Certifying the spin gap of a C₁₂H₁₀ non-Kekulé diradical with two squares in the extended Hubbard model

The molecule is C₁₂H₁₀, with the SMILES [CH2]C=CC1=CC(C2=CC=C2[CH2])=C1. Its 12 carbons, numbered in that order, have one π orbital each, and the 13 bonds are 1–2–…–11, 4–12, 6–12 and 7–10. The Hamiltonian is H = −t Σ hᵢⱼ + U Σ nᵢ↑nᵢ↓ + V Σ (nᵢ − 1)(nⱼ − 1), where hᵢⱼ = Σσ (c†ᵢσ cⱼσ + h.c.) hops along a bond. Here t = 1, U = 3 and V = 1 on the bonds, so energies are in units of t.

For 12 π electrons in this finite lattice model, E(S) is the lowest energy with total spin S. Which spin lies lowest, and by how much?

Bounds are rounded outwards (lower ones down, upper ones up). Gaps and ratios come from the rounded numbers.

The Hückel levels are ±2.436, ±2.036, ±1.431, ±0.736, ±0.574 and 0 (twice), so 12 free electrons leave an open shell, with two in the two orbitals at 0. That level is spanned by |1⟩ − |3⟩ + |5⟩ − |7⟩ + |9⟩ and |5⟩ − |12⟩. Atoms 1, 3, 5, 7, 9, 11 and 12 form one sublattice, against five in the other, so Ovchinnikov's rule suggests S = 1. The table has the first four of the seven possible spins.

S | multiplets | free electrons | E(S) ≤ (Lanczos vector)
0 | 226,512 | −14.43 | −9.265
1 | 382,239 | −14.43 | −9.494
2 | 196,625 | −13.28 | −8.675
3 | 44,044 | −11.81 | −7.665

The trial states suggest Δ = E(0) − E(1) ≈ 0.229, but a positive lower bound on Δ needs a lower bound on E(0) above −9.494. We minimize ⟨H⟩ over moments for which ⟨A†B⟩ is a positive semidefinite matrix, and verify the dual solution in interval arithmetic. The sector enters as ⟨A†Z⟩ = 0 for Z = Σnᵢ − 12 and the total Sᶻ − S and S⁺, which annihilate a multiplet's top state. Moments are averaged over particle–hole conjugation and the symmetry (5↔12). Rung 0 draws A and B from 1, cᵢσ, nᵢ, nᵢ↑nᵢ↓, cᵢ↑cᵢ↓ and the spins Sᵢ, and each later rung adds a family, all together with adjoints, spin-rotated images and i ↔ j.

rung | added | moments | seconds | E(0) ≥ | E(1) ≥ | Δ ≥ | Δ ≤
0 | – | 265 and 469 | 0.4 | −14.428 | −14.428 | −4.934 | 5.163
1 | nᵢ↓cᵢ↑ on the 12 atoms | 346 and 636 | 0.6 | −12.479 | −12.315 | −2.985 | 3.050
2 | c†ᵢσ cⱼσ′ and cᵢσ cⱼσ′ on the 13 bonds | 741 and 1574 | 4.2 | −10.821 | −10.504 | −1.327 | 1.239
3 | Sᶻᵢcⱼ↑ + S⁻ᵢcⱼ↓ on the 13 bonds | 1029 and 2152 | 8.2 | −10.320 | −10.175 | −0.826 | 0.910
4 | nᵢcⱼ↑ on the 13 bonds | 1489 and 3085 | 21 | −9.999 | −9.909 | −0.505 | 0.644
5 | c†ⱼ↓cᵢ↑cᵢ↓ on the 13 bonds | 2121 and 4357 | 58 | −9.918 | −9.827 | −0.424 | 0.562

No rung proves Δ > 0: the last leaves 0.653 between the bounds on E(0), which is 2.9 times the expected gap. The differences of each rung's two lower bounds, −0.164, −0.317, −0.145, −0.090 and −0.091 from rung 1 on, are only estimates, and rungs 1, 2, 3, 4 and 5 have the sign opposite to the trial states'.

Fixing Sᶻ = 0 alone could never prove this order, since the triplet has such a component too. At rung 3 the bound with no condition on the spin is −10.355, against −10.320 for S = 0.

Some uncertified moments at rung 5, beside the symmetry-averaged trial states', are:

moment | S = 0, optimum | S = 0, trial | S = 1, optimum | S = 1, trial
⟨Sᶻ₁⟩ | 0.000 | 0.000 | 0.159 | 0.160
⟨Sᶻ₂⟩ | 0.000 | 0.000 | −0.039 | −0.066
⟨Sᶻ₃⟩ | 0.000 | 0.000 | 0.144 | 0.182
⟨Sᶻ₄⟩ | 0.000 | 0.000 | −0.046 | −0.100
⟨Sᶻ₅⟩ | 0.000 | 0.000 | 0.271 | 0.324
⟨Sᶻ₆⟩ | 0.000 | 0.000 | −0.040 | −0.099
⟨Sᶻ₇⟩ | 0.000 | 0.000 | 0.115 | 0.173
⟨Sᶻ₈⟩ | 0.000 | 0.000 | −0.012 | −0.066
⟨h₁₂⟩ | 1.429 | 1.402 | 1.428 | 1.520
⟨h₂₃⟩ | 1.038 | 1.071 | 1.032 | 0.950
⟨h₃₄⟩ | 1.182 | 1.031 | 1.153 | 1.204
⟨h₄₅⟩ | 0.864 | 0.905 | 0.870 | 0.843
⟨h₅₆⟩ | 0.887 | 0.910 | 0.871 | 0.848
⟨h₆₇⟩ | 1.119 | 1.010 | 1.125 | 1.178
⟨h₇₈⟩ | 0.929 | 0.944 | 0.912 | 0.834
⟨h₇,₁₀⟩ | 0.643 | 0.587 | 0.631 | 0.580
electrons per orbital at −0.736 | 1.815 | 1.845 | 1.807 | 1.851
electrons per orbital at −0.574 | 1.751 | 1.782 | 1.721 | 1.812
electrons per orbital at 0.000 | 1.000 | 1.000 | 1.000 | 1.000
electrons per orbital at 0.574 | 0.249 | 0.218 | 0.279 | 0.188

For other values of V the first rungs give these lower bounds on Δ.

V | E(1) ≤ | E(0) ≤ | difference | rung 1 | rung 2 | rung 3
0 | −8.080 | −7.858 | 0.222 | −1.080 | −1.058 | −0.358
0.375 | −8.555 | −8.330 | 0.225 | −1.658 | −1.112 | −0.468
0.75 | −9.091 | −8.864 | 0.227 | −2.389 | −1.221 | −0.652
1.5 | −10.477 | −10.253 | 0.224 | −4.696 | −1.730 | −1.581
3 | −21.426 | −21.426 | 0.000 | −5.777 | −1.203 | −1.203